CH₂⁷⁺ as a scalene triangle: a lower bound from the local energy of a combination of Slater functions

An electron moves around these fixed nuclei, with positions (x, y, z) in bohr:
  1: charge 6 at (0, 0, 0)
  2: charge 1 at (0.19, 0.23, 0)
  3: charge 1 at (−0.22, 0.22, 0)
E is the ground-state energy. In atomic units, without the constant repulsion between the nuclei, H = −∇²/2 + V, where V is the sum over the nuclei of −(charge)/(distance from the nucleus). Write Δ for ∇².
A variational calculation with many Gaussians gives E ≈ −24.275 (computed). The task is to prove a lower bound without a basis set.

Terms that are alike share a coefficient, and are written as sums:
  Σ is over all the nuclei
  Σ_A is over nucleus 1
  Σ_B is over nucleus 2
  Σ_C is over nucleus 3
  Σ_K is over the pair (1, 2), 0.30 apart
  Σ_L is over the pair (1, 3), 0.31 apart
  Σ_M is over the pair (2, 3), 0.41 apart
  Σ_T is over the triple (1, 2, 3)
Inside a sum, a, b and d are the electron's distances from the first, second and third nucleus. So |∇a| = 1 and Δa = 2/a, and c = ∇a·∇b is the cosine of the angle between the directions to the two nuclei. Also r² = x² + y² + z².

For a positive function P, which may have cusps but no kink across a surface, the local energy of φ = P is
  W = Hφ/φ = V − ΔP/(2P).
For any state ψ, integration by parts gives ⟨ψ|H − W|ψ⟩ = ∫|∇ψ − ψ∇φ/φ|²/2 ≥ 0, so E ≥ inf W (Barta's inequality). If P is a linear combination of fixed functions, W ≥ a given bound is one linear constraint on the coefficients for each point, so the best bound comes from linear programs, and needs no integrals. Only a few constraints are active. Adding a multiple of f to P changes W at the rate ((V − W)f − Δf/2)/P. The sum of these rates, weighted by the active constraints' Lagrange multipliers, is the rate at which the best bound starts to change, so it gives the coefficient's sign. The exception is an f that outgrows P far away, as a negative coefficient would then make P negative. Limits are for ε → 0⁺. Where W diverges, the constraint is that its leading coefficient is not negative, and the rates are those of that coefficient. The rates use the printed coefficients. Multipliers and optimized values are only computed. The multipliers add up to 1, apart from those where W diverges, and negligible ones are left out. “Proved” means that P > 0 and W ≥ the bound were verified for all configurations by interval arithmetic on boxes, with 1/r as a coordinate far away, and with each pole bounded through its coefficient. Proved bounds are rounded down, and the gaps and their percentages come from the bounds and E as printed.

Far away, W tends to −k²/2 if P falls off as exp(−kr), so the bound can only approach E if k ≤ √(−2E) ≈ 6.97. Start with equal orbitals on all the nuclei, P = Σ(exp(−6a)). At a nucleus, W has a pole with coefficient 6/P minus the charge. For one nucleus of each kind:
  nucleus 1: P ≈ 1.322, coefficient −1.461
  nucleus 2: P ≈ 1.252, coefficient 3.792
  nucleus 3: P ≈ 1.240, coefficient 3.839
A negative pole leaves W unbounded below, so this gives no bound.

Each new term comes from a scan of simple ones, with exponents and constants sized from the variational calculation. Every candidate in turn is added, with all the coefficients roughly optimized, and is set aside if that fails or makes them very large. One of the rest is picked by how close its bound comes to the computed E, with a penalty for a long formula. The other candidates shown are sampled afterwards, favouring those that gain, but leaving out any that beat it or nearly tie. Pairs of the candidates shown are tried too, though some may be skipped. A pair is kept only if it looks clearly better than those tried that include the term picked and have no tiny coefficient. The search also tries dropping a term that it added earlier. These tries are reported only when they are adopted.

Round 1. About 130 candidates are tried for a term βf, including these:
  f = Σ_K((a − b)² exp(−3a − 3b)), Δf = Σ_K((4(a − b)/a − 6(a − b)²/a − 4(a − b)/b − 6(a − b)²/b + 4(1 − c) + 18(1 + c)(a − b)²) exp(−3a − 3b)).
  f = Σ_A(exp(−6a)/(0.5 + a)), Δf = Σ_A((−12/(a(0.5 + a)) + 36/(0.5 + a) − 2/(a(0.5 + a)²) + 12/(0.5 + a)² + 2/(0.5 + a)³) exp(−6a)).
  f = Σ_C(a exp(−6a)), Δf = Σ_C((2/a − 24 + 36a) exp(−6a)). It outgrows P far away, so β ≥ 0.
  f = Σ_L((a − b) exp(−6a)), Δf = Σ_L((2/a − 2/b − 24 + 12b/a + 36a − 36b + 12c) exp(−6a)).
  f = Σ_L(ab exp(−3a − 3b)), Δf = Σ_L((2a/b + 2b/a − 6a(2 + c) − 6b(2 + c) + 2c + 18ab(1 + c)) exp(−3a − 3b)). It outgrows P far away, so β ≥ 0.
  f = Σ_K(a² exp(−6b)), Δf = Σ_K((6 − 12a²/b + 36a² − 24ac) exp(−6b)). It outgrows P far away, so β ≥ 0.
  f = Σ_L(ab exp(−5a − 5b)), Δf = Σ_L((2a/b + 2b/a − 10a(2 + c) − 10b(2 + c) + 2c + 50ab(1 + c)) exp(−5a − 5b)).
With all the coefficients optimized again:
  f | best β | bound
  Σ_K((a − b)² exp(−3a − 3b)) | 14 | −58
  Σ_A(exp(−6a)/(0.5 + a)) | 4.6 | −30
  Σ_C(a exp(−6a)) | no bound
  Σ_L((a − b) exp(−6a)) | −2.1 | −47
  Σ_L(ab exp(−3a − 3b)) | no bound
  Σ_K(a² exp(−6b)) | no bound
  Σ_L(ab exp(−5a − 5b)) | −35 | −37
Keep Σ_A(exp(−6a)/(0.5 + a)), so that P = Σ(exp(−6a)) + β Σ_A(exp(−6a)/(0.5 + a)).
With β = 5, E ≥ −30.4 is proved, which leaves a gap of 6.1 to the computed E.
At the optimum, the active constraint is:
  (1) (−0.01, 0.18, 0), 0.18 from nucleus 1: multiplier 1

Round 2. About 130 candidates are tried for a term γf, including these:
  f = Σ_T(abd exp(−2a − 2b − 2d)). It outgrows P far away, so γ ≥ 0.
  f = y exp(−6√(0.05 + r²))/(0.05 + r²), Δf = (−30y/((0.05 + r²)√(0.05 + r²)) − 10y/(0.05 + r²)² + 36r²y/(0.05 + r²)² + 30r²y/((0.05 + r²)²√(0.05 + r²)) + 8r²y/(0.05 + r²)³) exp(−6√(0.05 + r²)).
  f = Σ_L(b exp(−6a)), Δf = Σ_L((2/b − 12b/a + 36b − 12c) exp(−6a)). It outgrows P far away, so γ ≥ 0.
  f = Σ_L(exp(−3a − 3b)), Δf = Σ_L((−6/a − 6/b + 18 + 18c) exp(−3a − 3b)).
  f = x² exp(−6√(0.1 + r²))/(0.1 + r²), Δf = (2/(0.1 + r²) − 42x²/((0.1 + r²)√(0.1 + r²)) − 14x²/(0.1 + r²)² + 36r²x²/(0.1 + r²)² + 30r²x²/((0.1 + r²)²√(0.1 + r²)) + 8r²x²/(0.1 + r²)³) exp(−6√(0.1 + r²)).
  f = exp(−10√(0.05 + r²)), Δf = (100r²/(0.05 + r²) + 10r²/((0.05 + r²)√(0.05 + r²)) − 30/√(0.05 + r²)) exp(−10√(0.05 + r²)).
  f = Σ_K(exp(−3a − 6b)), Δf = Σ_K((−6/a − 12/b + 45 + 36c) exp(−3a − 6b)).
With all the coefficients optimized again:
  f | rate at (1) | best γ | bound
  Σ_T(abd exp(−2a − 2b − 2d)) | −0.016 | no gain (meaning under about 1% of what is left to gain)
  y exp(−6√(0.05 + r²))/(0.05 + r²) | 6.1 | 0.30 | −28.4
  Σ_L(b exp(−6a)) | −0.55 | no gain
  Σ_L(exp(−3a − 3b)) | 1.0 | 1.2 | −29.9
  x² exp(−6√(0.1 + r²))/(0.1 + r²) | −0.25 | −2.3 | −29.7
  exp(−10√(0.05 + r²)) | 0.22 | 13 | −27.5
  Σ_K(exp(−3a − 6b)) | 0.71 | 0.94 | −30.2
Keep exp(−10√(0.05 + r²)), so that P = Σ(exp(−6a)) + β Σ_A(exp(−6a)/(0.5 + a)) + γ exp(−10√(0.05 + r²)).
With γ = 12 and β = 2.6, E ≥ −27.6 is proved, which leaves a gap of 3.3.
At the optimum, the active constraints are:
  (1) (−0.01, 0.22, 0), 0.20 from nucleus 2: multiplier 0.95
  (2) (0, 0.03, 0), 0.030 from nucleus 1: multiplier 0.05

Round 3. About 130 candidates are tried for a term δf, including these:
  f = Σ_T(exp(−2a − 2b − 2d)).
  f = Σ_K(exp(−6a − 3b)), Δf = Σ_K((−12/a − 6/b + 45 + 36c) exp(−6a − 3b)).
  f = Σ_L(ab exp(−3a − 3b)). It outgrows P far away, so δ ≥ 0.
  f = x exp(−10√(0.05 + r²)), Δf = (100r²x/(0.05 + r²) + 10r²x/((0.05 + r²)√(0.05 + r²)) − 50x/√(0.05 + r²)) exp(−10√(0.05 + r²)).
  f = Σ_A(a exp(−6a)), Δf = Σ_A((2/a − 24 + 36a) exp(−6a)). It outgrows P far away, so δ ≥ 0.
With all the coefficients optimized again:
  f | rates at (1), (2) | weighted sum | best δ | bound
  Σ_T(exp(−2a − 2b − 2d)) | 2.1, −4.6 | 1.8 | 10 | −26.1
  Σ_K(exp(−6a − 3b)) | 0.65, 1.2 | 0.68 | 0.95 | −27.2
  Σ_L(ab exp(−3a − 3b)) | −0.032, −0.55 | −0.058 | no gain
  x exp(−10√(0.05 + r²)) | −0.0070, 0 | −0.0067 | −6.0 | −27.5
  Σ_A(a exp(−6a)) | 0.161, −3.47 | −0.021 | no gain
Keep Σ_T(exp(−2a − 2b − 2d)), so that P = Σ(exp(−6a)) + β Σ_A(exp(−6a)/(0.5 + a)) + γ exp(−10√(0.05 + r²)) + δ Σ_T(exp(−2a − 2b − 2d)).
With δ = 10, γ = 15 and β = 9, E ≥ −26.1 is proved, which leaves a gap of 1.8.
At the optimum, the active constraints are:
  (1) (0.25, −0.18, 0), 0.31 from nucleus 1: multiplier 0.91
  (2) (0.04, 0.07, 0), 0.081 from nucleus 1: multiplier 0.09

Round 4. So far k = 6. Try other values in P = Σ(exp(−ka)) + β Σ_A(exp(−ka)/(0.5 + a)) + γ exp(−10√(0.05 + r²)) + δ Σ_T(exp(−ka/3 − kb/3 − kd/3)), with k/3 rounded up to two digits, optimizing the coefficients for each:
  k = 5: set aside (meaning that the optimization failed, or made a coefficient far larger)
  k = 5.5: set aside
  k = 6: −26.05
  k = 6.5: set aside
  k = 6.9: −28.61
So k stays at 6.

Round 5. About 130 candidates are tried for a term ηf, including these:
  f = Σ_M(exp(−3a − 3b)), Δf = Σ_M((−6/a − 6/b + 18 + 18c) exp(−3a − 3b)).
  f = Σ_C(a exp(−10a)), Δf = Σ_C((2/a − 40 + 100a) exp(−10a)).
  f = Σ_B(a exp(−6a)), Δf = Σ_B((2/a − 24 + 36a) exp(−6a)). It outgrows P far away, so η ≥ 0.
  f = Σ_B(exp(−6a)), Δf = Σ_B((36 − 12/a) exp(−6a)).
  f = Σ_B(a exp(−20a)), Δf = Σ_B((2/a − 80 + 400a) exp(−20a)).
With all the coefficients optimized again:
  f | rates at (1), (2) | weighted sum | best η | bound
  Σ_M(exp(−3a − 3b)) | −0.016, −0.56 | −0.065 | −4.0 | −25.58
  Σ_C(a exp(−10a)) | −0.0075, −0.051 | −0.011 | −6.6 | −25.99
  Σ_B(a exp(−6a)) | 0.087, −0.16 | 0.065 | 0.43 | −26.03
  Σ_B(exp(−6a)) | −0.026, −0.84 | −0.099 | −1.1 | −25.97
  Σ_B(a exp(−20a)) | −0.0037, −0.017 | −0.0049 | −14 | −26.01
Keep Σ_M(exp(−3a − 3b)), so that P = Σ(exp(−6a)) + β Σ_A(exp(−6a)/(0.5 + a)) + γ exp(−10√(0.05 + r²)) + δ Σ_T(exp(−2a − 2b − 2d)) + η Σ_M(exp(−3a − 3b)).
With η = −4, δ = 7.3, γ = 6 and β = 3.6, E ≥ −25.6 is proved, which leaves a gap of 1.3.
At the optimum, the active constraints are:
  (1) (0.17, −0.26, 0), 0.31 from nucleus 1: multiplier 0.83
  (2) (0.08, 0.02, 0), 0.082 from nucleus 1: multiplier 0.11
  (3) (−0.02, 0.34, 0), 0.23 from nucleus 3: multiplier 0.06

Round 6. About 130 candidates are tried for a term ζf, including these:
  f = Σ_A(exp(−10a)), Δf = Σ_A((100 − 20/a) exp(−10a)).
  f = Σ_A(exp(−20a)), Δf = Σ_A((400 − 40/a) exp(−20a)).
  f = Σ_L(exp(−6a)/(0.2 + b)), Δf = Σ_L((−12/(a(0.2 + b)) + 36/(0.2 + b) − 2/(b(0.2 + b)²) + 12c/(0.2 + b)² + 2/(0.2 + b)³) exp(−6a)).
  f = Σ_A(a² exp(−10a)), Δf = Σ_A((6 − 60a + 100a²) exp(−10a)).
  f = Σ_L((a − b) exp(−6a)).
With all the coefficients optimized again:
  f | rates at (1), (2), (3) | weighted sum | best ζ | bound
  Σ_A(exp(−10a)) | −0.51, 1.2, −0.40 | −0.32 | −10 | −24.85
  Σ_A(exp(−20a)) | −0.20, −0.35, −0.090 | −0.21 | −0.26 | −25.54
  Σ_L(exp(−6a)/(0.2 + b)) | −0.41, −0.82, −0.48 | −0.46 | −0.076 | −25.56
  Σ_A(a² exp(−10a)) | 0.059, −0.083, 0.026 | 0.041 | 71 | −24.95
  Σ_L((a − b) exp(−6a)) | −0.32, −0.71, 0.33 | −0.32 | −0.72 | −25.54
Keep Σ_A(exp(−10a)), so that P = Σ(exp(−6a)) + β Σ_A(exp(−6a)/(0.5 + a)) + γ exp(−10√(0.05 + r²)) + δ Σ_T(exp(−2a − 2b − 2d)) + η Σ_M(exp(−3a − 3b)) + ζ Σ_A(exp(−10a)).
With ζ = −10, η = −9, δ = 20.5, γ = 15 and β = 18.8, E ≥ −24.86 is proved, which leaves a gap of 0.59.
At the optimum, the active constraints are:
  (1) (0.25, 0.02, 0), 0.22 from nucleus 2: multiplier 0.62
  (2) (0.07, 0.02, 0), 0.073 from nucleus 1: multiplier 0.28
  (3) (0.1, 0.32, 0), 0.13 from nucleus 2: multiplier 0.1

Round 7. About 120 candidates are tried for a term κf, including these:
  f = Σ_K(b² exp(−6a)), Δf = Σ_K((6 − 12b²/a + 36b² − 24bc) exp(−6a)). It outgrows P far away, so κ ≥ 0.
  f = x² exp(−10√(0.05 + r²)), Δf = (2 + 100r²x²/(0.05 + r²) + 10r²x²/((0.05 + r²)√(0.05 + r²)) − 70x²/√(0.05 + r²)) exp(−10√(0.05 + r²)).
  f = Σ_B(a exp(−10a)), Δf = Σ_B((2/a − 40 + 100a) exp(−10a)).
  f = Σ_M(exp(−3a − 6b)), Δf = Σ_M((−6/a − 12/b + 45 + 36c) exp(−3a − 6b)).
  f = Σ_K(exp(−6a)/(0.5 + b)), Δf = Σ_K((−12/(a(0.5 + b)) + 36/(0.5 + b) − 2/(b(0.5 + b)²) + 12c/(0.5 + b)² + 2/(0.5 + b)³) exp(−6a)).
  f = Σ_L(ab exp(−3a − 3b)). It outgrows P far away, so κ ≥ 0.
With all the coefficients optimized again:
  f | rates at (1), (2), (3) | weighted sum | best κ | bound
  Σ_K(b² exp(−6a)) | −0.071, −0.14, −0.057 | −0.089 | no gain
  x² exp(−10√(0.05 + r²)) | 0.013, −0.0026, −0.0019 | 0.0071 | 24 | −24.75
  Σ_B(a exp(−10a)) | 0.048, −0.046, 0.27 | 0.044 | 0.63 | −24.83
  Σ_M(exp(−3a − 6b)) | −0.044, −0.15, 0.38 | −0.031 | no gain
  Σ_K(exp(−6a)/(0.5 + b)) | 0.12, 0.36, 0.059 | 0.18 | 0.49 | −24.80
  Σ_L(ab exp(−3a − 3b)) | 0.0038, −0.054, 0.014 | −0.011 | no gain
Keep x² exp(−10√(0.05 + r²)), so that P = Σ(exp(−6a)) + β Σ_A(exp(−6a)/(0.5 + a)) + γ exp(−10√(0.05 + r²)) + δ Σ_T(exp(−2a − 2b − 2d)) + η Σ_M(exp(−3a − 3b)) + ζ Σ_A(exp(−10a)) + κx² exp(−10√(0.05 + r²)).
With κ = 20, ζ = −10, η = −8, δ = 19, γ = 16.3 and β = 19, E ≥ −24.77 is proved, which leaves a gap of 0.50.

In all, P = Σ(exp(−6a)) + 19 Σ_A(exp(−6a)/(0.5 + a)) + 16.3 exp(−10√(0.05 + r²)) + 19 Σ_T(exp(−2a − 2b − 2d)) − 8 Σ_M(exp(−3a − 3b)) − 10 Σ_A(exp(−10a)) + 20x² exp(−10√(0.05 + r²))
gives E ≥ −24.77. The gap is 2.0% of the binding energy, −E.